Rydberg blockade on a king's graph with vacancies (11 atoms), at detuning Δ = 1

11 atoms sit on a square grid of spacing 1 (dots are empty):
  1  2  3  4  5
  .  6  7  8  9
 10 11  .  .  .
A radius of 1.6 blockades 22 pairs: 1–2, 1–6, 2–3, 2–6, 2–7, 3–4, 3–6, 3–7, 3–8, 4–5, 4–7, 4–8, 4–9, 5–8, 5–9, 6–7, 6–10, 6–11, 7–8, 7–11, 8–9, 10–11. No such pair may be doubly excited. In units of half the Rabi frequency, H = −Σ σˣᵢ − Δk on the allowed configurations, where k counts excited atoms and Δ = 1. Bound the lowest energy E₀.

Bounds, including those on Hψ/ψ, ⟨k⟩ and the cliques' levels, are rounded outwards (lower ones down, upper ones up). Widths come from the printed bounds.

Keeping the blockade only inside the cliques {1}, {2,3,6,7}, {4,5,8,9}, {10,11} enlarges the space, which can only lower the energy. Each clique is then a superatom whose drive grows as √size, with lowest level −(1 + √(1 + 4×4))/2 > −2.562, −(1 + √(1 + 4×2))/2 = −2 and −(1 + √(1 + 4×1))/2 > −1.619, so E₀ ≥ −2×2.562 − 2 − 1.619 = −8.743.

Off-diagonal elements are ≤ 0, so E₀ ≥ min Hψ/ψ for any ψ > 0 (Barta). The N(k) configurations with k excitations leave at most F(k) atoms free to be excited. Take ψ = 0.77ᵏ. Then Hψ/ψ (last column) is lowest for an excited set that leaves the most free:
k | N | such a set | its free atoms | F | −k/0.77 − k − 0.77F ≥
0 | 1 | {} | {1…11} | 11 | −8.47
1 | 11 | {1} | {3,4,5,7…11} | 8 | −8.46
2 | 33 | {1,10} | {3,4,5,7,8,9} | 6 | −9.22
3 | 29 | {1,3,5} | {10,11} | 2 | −8.44
4 | 6 | {1,3,5,10} | {} | 0 | −9.2
So this ψ gives E₀ ≥ −9.22. From above, ψ = 0.85ᵏ weights the rows by N×0.7225ᵏ ≈ 1, 7.95, 17.2, 10.9, 1.63. The unrounded weights give ⟨k⟩ ≥ 2.109, so E₀ ≤ −(1 + 2/0.85)⟨k⟩ ≤ −7.07.

Now let ψ be any function of k. Barta gives E₀ ≥ −8.8 if every ratio r(k) = ψ(k+1)/ψ(k) has F(k)r(k) ≤ 8.8 − k − k/r(k−1). Rounding each down:
  r(0) = 8.8/11 → 0.8
  r(1) = (8.8 − 1 − 1/0.8)/8 → 0.8187
  r(2) = (8.8 − 2 − 2/0.8187)/6 → 0.7261
  r(3) = (8.8 − 3 − 3/0.7261)/2 → 0.8341
and finally 8.8 − 4 − 4/0.8341 ≈ 0.0044 ≥ 0. This is a tridiagonal eigenproblem with squared off-diagonals (k+1)F(k) = 11, 16, 18, 8. Rayleigh's upper bound replaces F(k) by its mean (k+1)N(k+1)/N(k), giving 11, 2²×33/11 ≈ 12.0, 3²×29/33 ≈ 7.91, 4²×6/29 ≈ 3.31.

Or each excited atom brings its own factor:
atoms | neighbours | factor | true occupation ≈
1 | 1: {2,6} | 1.22 | 0.65
10 | 10: {6,11} | 0.94 | 0.46
5, 9 | 5: {4,8,9} | 0.86 | 0.29
11 | 11: {6,7,10} | 0.94 | 0.19
2 | 2: {1,3,6,7} | 0.55 | 0.03
3 | 3: {2,4,6,7,8} | 0.86 | 0.38
4, 8 | 4: {3,5,7,8,9} | 0.43 | 0.02
6 | 6: {1,2,3,7,10,11} | 0.26 | 0.003
7 | 7: {2,3,4,6,8,11} | 0.86 | 0.16
Of the 80 configurations, none is worse than the first of these three:
  none excited, all free: −1.22 − 0.55 − 4×0.86 − 2×0.43 − 0.26 − 2×0.94 ≥ −8.210
  {1,5,7,10} excited, none free: −4 − 1/1.22 − 2/0.86 − 1/0.94 ≥ −8.210
  {1,3,5,11} excited, none free: −4 − 1/1.22 − 2/0.86 − 1/0.94 ≥ −8.210
So E₀ ≥ −8.210, against −9.22 with one factor.

Barta's and Rayleigh's bounds, each optimized separately, with parameters counted after symmetry and widths relative to the 3.6042 that driving provably gains below −4:
  ψ(k), from the two tridiagonal eigenvalues (4 parameters): [−8.7992, −7.1515], 46%
  a factor per excited atom (9 parameters): [−8.2084, −7.5820], 17%
  × a function of k (12 parameters): [−7.9373, −7.5881], 9.7%
  × a factor per free atom (18 parameters): [−7.6882, −7.6027], 2.4%
  × pair factors at distance 2 in the blockade graph (28 parameters): [−7.6394, −7.6035], 1.0%
  eigenvector (all 80 configurations): [−7.6043, −7.6042]

Elsewhere ψ(k) gives [−2.39, −2.21] at Δ = −4, [−6.60, −5.33] at Δ = 0, [−11.50, −9.80] at Δ = 2 and [−80.41, −80.16] at Δ = 20. For large Δ the ends approach −4Δ − 8/Δ and −4Δ − 3.31/Δ.